Barta bounds for the odd (0,0) level of charges 3 and 1 in a plane at R = 3

An electron in ℝ² has H = −½Δ − 3/r_A − 1/r_B in atomic units, with A and B fixed 3 apart. With ξ = (r_A+r_B)/3 and η = (r_B−r_A)/3, the odd (0,0) state is y f(ξ)g(η), y being the coordinate across the axis, where f has no node and g has no node. We enclose its energy E without any integral.

Bounds are rounded outwards (lower ones down, upper ones up). Gaps come from the printed bounds.

The atomic ψ = y exp(−2r_A) has Hψ/ψ = −2 − 1/r_B, which has no floor. With both cusps, y exp(−2r_A − (2/3)r_B) has Hψ/ψ = −20/9 − (4/3)cos θ, where AB subtends θ at the electron, so −32/9 ≤ E ≤ −8/9.

For E = −(2/9)p², 2r_Ar_B(H−E) acts on fg as the sum of
X = −(ξ²−1)∂² − 3ξ∂ + p²(ξ²−1) − 12ξ and Y = −(1−η²)∂² + 3η∂ + p²(1−η²) − 6η.
X's lowest eigenvalue α and Y's lowest β grow with p and cancel at this level, so α + β ≥ 0 at some p proves E ≥ −(2/9)p². By Barta's inequality they lie within the ranges of Xf/f and Yg/g for positive trial functions.

From below, take p = 3.25, t = (ξ−1)/(ξ+1) in [0,1), and f = (ξ+1)^(0.35) e^(−3.25ξ)h(t). Then Xf/f has the term (6.5×1.85 − 12)ξ ≥ 0.025, and the rest is −2.8 − 0.2975t − [t(1−t)²h″ + (1.5 − 14.3t − 0.2t²)h′]/h. Put h = exp(∫v dt) with v = 0.02. That makes the rest
−2.83 − 0.0119t + 0.0048t² − 0.0004t³,
which runs from −2.8300 at t = 0 to −2.8375 at 1. Adding the ξ term's 0.025, α ≥ −2.813.
Put g = exp(∫v dη) with v = 2.43 + 0.94η − 0.43η². Then Yg/g = 10.5625 − 6η − 10.5625η² − (1−η²)(6.8449 + 3.7084η − 1.2062η² − 0.8084η³ + 0.1849η⁴) + 3η(2.43 + 0.94η − 0.43η²)
= 3.7176 − 2.4184η + 0.3086η² + 3.2268η³ − 1.3911η⁴ − 0.8084η⁵ + 0.1849η⁶,
whose turning and end values are 2.8200 at η = −1, 4.5423 at −0.49, 2.8336 at 0.67, 2.8524 at 0.88 and 2.8200 at 1. So β ≥ 2.820, α + β ≥ 0.007, and E ≥ −(2/9)(3.25)² ≥ −2.348. Here and below, coefficients are shown rounded, but each step and value uses the exact ones.

From above, take p = 3.23, and f = (ξ+1)^(0.35) e^(−3.23ξ)h(t). Then Xf/f has the term (6.46×1.85 − 12)ξ ≤ −0.049, and the rest is −2.786 − 0.2975t − [t(1−t)²h″ + (1.5 − 14.22t − 0.2t²)h′]/h. Put h = exp(∫v dt) with v = 0.02. That makes the rest
−2.816 − 0.0135t + 0.0048t² − 0.0004t³,
which runs from −2.8160 at t = 0 to −2.8251 at 1. Adding the ξ term's −0.049, α ≤ −2.865.
Put g = exp(∫v dη) with v = 2.71 + 0.34η − 0.1η². Then Yg/g = 10.4329 − 6η − 10.4329η² − (1−η²)(7.6841 + 1.6428η − 0.4264η² − 0.068η³ + 0.01η⁴) + 3η(2.71 + 0.34η − 0.1η²)
= 2.7488 + 0.4872η − 1.3024η² + 1.4108η³ − 0.4364η⁴ − 0.068η⁵ + 0.01η⁶,
which runs from −0.8100 at η = −1 to 2.8500 at 1. So β ≤ 2.850, α + β ≤ −0.015, and E ≤ −(2/9)(3.23)² ≤ −2.318.

At p = 3.25, α's floor −2.813 becomes −3.08 without the coefficient 0.02. At p = 3.25, β's floor 2.820 becomes −4.47 without the coefficient 2.43, 0.00 without the coefficient 0.94 and 1.53 without the coefficient −0.43. Without (ξ+1)^(0.35), Xf/f would fall like −2.25ξ and give no bound.

Tuning p and the polynomials in the two exponents, of the listed degrees in t and η, gives these bounds on E. It starts from a fit to the finite-difference results below. The slack is how far the floors lie under α and β at the true p.
degrees | lower | upper | gap/(−E) | slack under α, β | time
0, 0 | −7.41 | −1.14 | 269% | 0.3, 9 | 3 ms
0, 1 | −3.56 | −2.30 | 54% | 0.3, 3 | 20 ms
1, 2 | −2.401 | −2.326 | 3.2% | 3×10⁻⁵, 0.3 | 60 ms
1, 3 | −2.341 | −2.329 | 0.52% | 3×10⁻⁵, 0.05 | 70 ms
2, 4 | −2.3313 | −2.3296 | 0.073% | <10⁻⁶, 0.006 | 70 ms
3, 6 | −2.329939 | −2.329889 | 0.0021% | <10⁻⁶, 0.0001 | 0.1 s
4, 8 | −2.329921 | −2.329904 | 0.00073% | <10⁻⁶, 4×10⁻⁵ | 0.2 s

Finite differences, uncertified, give E ≈ −2.32991 and α = −β ≈ −2.847. At degree 3, the best Yg/g touches its floor at −1.00 (weight 0.01), 0.65 (weight 0.68) and 1.00 (weight 0.31), the weights being the Lagrange multipliers of the search for the highest floor. As a distribution these have ⟨η⟩ = 0.74 and ⟨η²⟩ = 0.61, against the true 0.75 and 0.61.